First hole band in a continuum model of twisted bilayer WSe₂ at 3.7°, with a 5 meV bias

Take a moiré period of 5.1 nm and a mass of 0.43 mₑ, rounded so that a wave p = (h, j), in reciprocal vectors 60° apart, costs 179|p|² = 179(h² + hj + j²) meV. Summing over g = (1, 0), (−1, 1), (0, −1), and with illustrative couplings, one valley's holes see −22 Σ cos(g·r + 75°) + 2.5 in layer 1 and −22 Σ cos(g·r − 75°) − 2.5 in layer 2. Tunnelling out of layer 2 multiplies by −13 Σ exp(iq·r), over q = (−1/3, −1/3), (2/3, −1/3), (−1/3, 2/3). Bloch vector k has p = k + G + K in layer 1 and k + G − K in layer 2, with K = (1/3, 1/3). G is any reciprocal vector. With bands E₁(k) ≤ E₂(k) ≤ …, bound the first one's width W and the gap Δ = min E₂ − max E₁, and test whether the band is topological.

Bounds not marked as approximate are rounded outwards (lower ones down, upper ones up), scaled squared distances up and margins down. Percentages and bounds on W and Δ come from the printed numbers.

The potential is at least −49.2 and the tunnelling at most 39 in norm, so H ≥ 179|p|² − 88.2. Using that on the waves beyond a cutoff, in the Schur complement, gives a lower matrix to set against Ritz's. At Γ and ±K, combine each wave with its turns by 120°, which takes (1, 0) to (−1, 1), and by 240°, weighted by 1, ωᵐ and ω²ᵐ, with ω = exp(2πi/3). H conserves this rotation index m, and the waves with |p|² ≤ 1/3 give these small matrices:

k | m | layer: diagonal entry | size of coupling | lowest level ≤ | with more waves
Γ | 0 | 1: 179/3 + 2.5 − 22 cos 75° ≈ 56.47; 2: 179/3 − 2.5 − 22 cos 75° ≈ 51.47 | 26 | 27.9 | [25.6, 25.7]
Γ | 1 | 1: 179/3 + 2.5 − 22 cos 195° ≈ 83.42; 2: 179/3 − 2.5 − 22 cos 195° ≈ 78.42 | 13 | 67.7 | [60.5, 60.6]
Γ | 2 | 1: 179/3 + 2.5 − 22 cos 315° ≈ 46.61; 2: 179/3 − 2.5 − 22 cos 315° ≈ 41.61 | 13 | 30.9 | [30.1, 30.2]
K | 0 | 1: 179/3 + 2.5 − 22 cos 75° ≈ 56.47; 2: −2.5 | 13√3 | −10.1 | [−13.9, −13.8]
K | 1 | 1: 179/3 + 2.5 − 22 cos 315° ≈ 46.61 | – | 46.7 | [42.5, 42.6]
K | 2 | 1: 179/3 + 2.5 − 22 cos 195° ≈ 83.42 | – | 83.5 | [75.7, 75.8]
−K | 0 | 1: 2.5; 2: 179/3 − 2.5 − 22 cos 75° ≈ 51.47 | 13√3 | −6.2 | [−10.0, −9.9]
−K | 1 | 2: 179/3 − 2.5 − 22 cos 315° ≈ 41.61 | – | 41.7 | [37.6, 37.7]
−K | 2 | 2: 179/3 − 2.5 − 22 cos 195° ≈ 78.42 | – | 78.5 | [71.1, 71.2]

In the whole zone |k| ≤ 1/√3, and one lower matrix serves for all levels below 44 if the omitted waves lie higher:

waves | omitted waves at least | upper − lower for E₁ and E₂ at the corners
24 | 179(√(13/3) − 1/√3)² − 88.2 ≈ 317 | up to about 0.31
42 | 179(√(19/3) − 1/√3)² − 88.2 ≈ 585 | up to about 0.0022

The rotations and a mirror with complex conjugation leave 1/6 of the zone, a triangle with corners Γ = (0, 0), K′ = (2/3, −1/3) and K = (1/3, 1/3) (K′ is equivalent to −K). Cut it into cells, and let μ ≤ E₁ be the lower matrix's least eigenvalue. For any point c, μ − 179|k − c|² is concave in k, so its least value at the corners bounds the whole cell. With rounded entries, four triangles give E₁ ≥ −19.3:

corners | μ there | c | 179 × squared distance to c | least difference
Γ, (1/3, −1/6), (1/6, 1/6) | 25.6, 0.8, −2.0 | (0.23, 0.03) | 10.9, 5.2, 2.6 | −4.6
(1/6, 1/6), (1/3, −1/6), K | −2.0, 0.8, −13.9 | (0.33, 0.17) | 4.9, 20.1, 4.9 | −19.3
(1/3, −1/6), (1/2, 0), K | 0.8, −6.3, −13.9 | (0.33, 0.17) | 20.1, 5.2, 4.9 | −19.3
(1/3, −1/6), K′, (1/2, 0) | 0.8, −10.0, −6.3 | (0.6, −0.21) | 11.0, 2.1, 6.0 | −12.3

From above, freeze each cell's lowest state at its centre. Its energy is convex in k, so the corners prove E₁ ≤ 30.2:

corners | frozen state's energy there
Γ, (1/6, −1/12), (1/6, 1/6) | 30.2, 18.6, 3.2
(1/6, −1/12), (1/3, −1/6), (1/6, 1/6) | 15.6, 6.4, 8.7
(1/6, 1/6), (1/3, −1/6), K | −1.0, 20.4, −9.6
(1/3, −1/6), K′, K | 5.6, 3.3, 16.4

E₂ is bounded from below like E₁, after adding to the lower matrix a large multiple of the projector on the centre's lowest state, which has rank one. Conversely, E₁ ≤ −13.825 at K, E₁ ≥ 25.667 at Γ and E₂ ≤ 19.543 at about (0.510, −0.021), found by the bisection below, so Δ ≤ −6.124 and W ≥ 39.492. The slack is the distance to that, as a share of it. Now bisect the worst cell repeatedly, each half keeping its parent's bound if that is better. Here the corner values and distances aren't rounded.

triangles, at most | min E₁ ≥ | max E₁ ≤ | min E₂ ≥ | W ≤ | slack | time
4 | −18.9 | 30.2 | 14.1 | 49.1 | 24% | 92 ms
16 | −13.835 | 25.678 | 18.592 | 39.513 | 0.053% | 0.4 s
64 | −13.835 | 25.678 | 19.541 | 39.513 | 0.053% | 0.9 s

So 39.492 ≤ W ≤ 39.513 and −6.137 ≤ Δ ≤ −6.124 meV. The bands overlap in energy, so these bounds don't show that band 1 is separate, or decide its Chern number.

As the bias (half of which is added to layer 1, and half taken from the last layer) varies from its 5 meV, these are the lowest state's m and the least margin by which it lies below the next:

bias | Γ | K | −K
0 | 0, by 4.6 | 0, by 51 | 0, by 51
5 | 0, by 4.4 | 0, by 56 | 0, by 47
15 | 0, by 3.3 | 0, by 65 | 0, by 39
40 | 2, by 0.50 | 0, by 88 | 0, by 20
80 | 2, by 4.4 | 0, by 125 | 0, by 2.8

So bands 1 and 2 touch at Γ between 15 and 40.